Which of these steps are valid? Checking proposed lower bounds for the ³P° energy of K¹³⁺

In K¹³⁺, N = 6 electrons move around a fixed nucleus of charge Z = 19. In atomic units their nonrelativistic Hamiltonian is H = Σ h_i + Σ 1/r_ij, with h = −½∇² − Z/r and the second sum over the 15 pairs. We bound E, the lowest energy with total spin S = 1, orbital angular momentum L = 1 and odd parity, in the continuum and not just in a basis set. H conserves those and the z components of S and L, so we fix them all. States and levels of H always mean those of this sector. Working is shown rounded, but the final bounds have been verified in interval arithmetic from the exact integrals. Bounds on E are rounded outwards, and other bounds may be too. Some working uses unrounded values, so its last digits may not match, and a number printed as zero may only be small.

Shells and pairs
The levels of h are −Z²/2n², which is −180.5 for the K shell (1s) and −45.125 for the L shell (2s and 2p). Call everything orthogonal to them external, or X. There h ≥ −Z²/18 = −20.1. The lowest occupation of the shells is K²L⁴, with a one-electron energy of −(3/2)Z² = −541.5. Its only ³P° term comes from the configuration 1s² 2s 2p³. Call it Φ. Here are the hydrogenic pair states, with the mean number of pairs that Φ has in each.
pair | number | ⟨r₁₂⟩ | ⟨1/r₁₂⟩
1s² ¹S | 1 | 0.1151 | 11.88
1s2s ¹S | 1/2 | 0.3248 | 4.405
1s2s ³S | 3/2 | 0.3296 | 3.571
1s2p ¹P° | 3/2 | 0.2689 | 4.938
1s2p ³P° | 9/2 | 0.2832 | 4.289
2s² ¹S | 0 | 0.4455 | 2.857
2s2p ¹P° | 1/2 | 0.3540 | 3.637
2s2p ³P° | 5/2 | 0.4688 | 2.523
2p² ¹S | 2/3 | 0.3596 | 4.119
2p² ³P | 3/2 | 0.3799 | 3.117
2p² ¹D | 5/6 | 0.3718 | 3.518
The pairs 2s² ¹S and 2p² ¹S have the same symmetry. The element between them is 0.09935 for r₁₂.

The upper bound
Summed over the pairs, the repulsion is 11.88 + (1/2)·4.405 + (3/2)·3.571 + (3/2)·4.938 + (9/2)·4.289 + (1/2)·3.637 + (5/2)·2.523 + (2/3)·4.119 + (3/2)·3.117 + (5/6)·3.518 = 64.6, so the hydrogenic state has the energy −476.9. With Z − q in place of Z in its orbitals, it has −(3/2)(Z² − q²) + 3.401(Z − q). That is least at q = 1.13, and gives E ≤ −478.8. Hydrogenic orbitals with the separate charges 18.6 for 1s, 17.5 for 2s and 16.3 for 2p, made orthogonal in order of n, give E ≤ −480.2.

A valid lower bound to start from
Bazley's inequality says that 1/r₁₂ ≥ Π(Π r₁₂ Π)⁻¹Π for any projector Π on pair states. For each pair we may choose Π according to where the other electrons are, since that commutes with everything that acts on the pair. Take Π to project on the KK, KL or LL pair states, whichever makes the number of K electrons 2. The resulting Hamiltonian conserves the occupation of the shells. With two K electrons, each pair within the K and L shells keeps a repulsion of 1/⟨r₁₂⟩. The exception is 2s² ¹S with 2p² ¹S, whose 2 × 2 matrix has to be inverted. That gives them 2.392 and 2.964, with −0.6609 between them. All other pairs keep nothing.

Φ keeps a repulsion of 8.686 + (1/2)·3.079 + (3/2)·3.034 + (3/2)·3.719 + (9/2)·3.531 + (1/2)·2.825 + (5/2)·2.133 + (2/3)·2.964 + (3/2)·2.632 + (5/6)·2.690 = 51.2, which gives an energy of −490.3. Each other occupation that occurs in the sector has a floor under its energy.
occupation | one-electron energy ≥ | lowest term | repulsion kept | floor
K²L³X | −516.4 | 1s² 2s² 2p with 1s² 2p³ ²P° | 34.9 | −481.5
K²L²X² | −491.4 | 1s² 2s² with 1s² 2p² ¹S | 23.1 | −468.3
Of the remaining occupations that symmetry doesn't rule out, K²LX³ has the lowest floor, −451.5.
So −490.4 ≤ E ≤ −480.2. Here, as exercises, are some proposals for other steps that a proof might take. We set them knowing the answers, and any of them may be wrong on purpose. An operator inequality has to hold in every state, so one test function can refute it, but only an argument can confirm it.

Proposal 1
Remove the angles, with 1/r₁₂ ≥ 0.5/√(r₁² + r₂²).
Check: The mean of 1/r₁₂ over directions is 1/max(r₁, r₂), which has the sum 66.7 in Φ. But the inequality has to hold in every direction. With the electrons on opposite sides at the same radius r, it needs 1/2r ≥ 0.5/(√2 r). That is the worst case, since r₁₂ ≤ r₁ + r₂ ≤ √2 √(r₁² + r₂²). So the step is valid, but it keeps less than 0.5·66.7 = 33.4 in Φ.

Proposal 2
Let each K electron screen the others like a point charge of 0.6. That is, for a pair with exactly one electron in the 1s orbital, take the mean of 1/r₁₂ to be at least 0.6 times the other electron's mean of 1/r.
Check: An L electron has ⟨1/r⟩ = Z/4. So the KL pairs of Φ would need a repulsion of at least 22.8, and have (1/2)·4.405 + (3/2)·3.571 + (3/2)·4.938 + (9/2)·4.289 = 34.3. So it holds in Φ. But it is false as an inequality, since an electron close to the nucleus has any large 1/r, while the potential of the 1s cloud never exceeds 19.

Proposal 3
Raise the floor under external d electrons. Count the d orbitals χ with radial part r² exp(−4.4r) along with the K and L shells. Then every d orbital orthogonal to all of these has ⟨h⟩ ≥ −11.3.
Check: χ has the weight 0.794 in 3d, at −20.1, and 0.199 in 4d, at −11.3. The combination of those two that is orthogonal to χ has ⟨h⟩ = −(0.199·20.1 + 0.794·11.3)/0.993 = −13.0. So the step is false. In the other direction, an orbital orthogonal to χ has a weight of at most 1 − 0.794 in 3d, and the rest is at −11.3 or above. So ⟨h⟩ ≥ −13.1 is valid.

Proposal 4
Keep part of the repulsion in all the other pair states too. With ψ = 1s2s ¹S, V = 1/r₁₂ and Q = 1 − |ψ⟩⟨ψ|, use V ≥ 3.08|ψ⟩⟨ψ| + 0.3QVQ.
Check: Bazley's loss Δ = 4.405 − 1/0.3248 = 1.33 is a Schur complement: it is what the coupling QVψ costs when all of QVQ is there to resist it. With only 0.7 of QVQ left, the cost is Δ/0.7 = 1.89, and it is reached by f = [1 + c(r₁₂ − ⟨r₁₂⟩)]ψ with c = 1/(0.7⟨r₁₂⟩) = 4.40. So ψ can keep up to 2.511, and the step is false.

Proposal 5
Bound the repulsion from above by the kinetic energy, so as to control a term of the wrong sign. For triplet pairs such as 1s2p ³P°, use 1/r₁₂ ≤ 0.01(−½∇₁² − ½∇₂²) + 5.
Check: In that state the two sides are 4.29 and 7.26. The pair's kinetic energy is that of its centre of mass, which can be as small as we like, plus −∇² in the relative position. A triplet's relative motion has odd angular momentum, at least l = 1. So we need the lowest such level of the hydrogenic operator −0.01∇² − 1/r, which is −1/(16·0.01) = −6.25, to be at least −5. The step is false.

Proposal 6
Suppose that an outer electron feels the screening potential 2.5/(r + 0.12). Make its levels exactly solvable, with 2.5/(r + 0.12) ≥ 2/r − 0.048/r².
Check: Multiplied by r²(r + 0.12), this says that 0.500r² − 0.192r + 0.00576 ≥ 0. That needs 0.192 to be at most 2√(0.500·0.00576) = 0.107. So the step is false. At r = 0.192 the two sides are 8.01 and 9.11.

Proposal 7
Use Onsager's inequality, Σ 1/r_ij ≥ Σ (w∗σ)(r_i) − ½∫σ(w∗σ) − Nw(0)/2 for any charge σ, with w(r) = 1/max(r, 0.19).
Check: This w is at most 1/r. The argument also needs the w-energy of the electrons minus σ to be nonnegative, so the Fourier transform of w must be nonnegative. This w is the potential of a charged sphere, with the transform (4π/k²) sin(0.19k)/(0.19k). That is negative at k = 24, so the argument is false.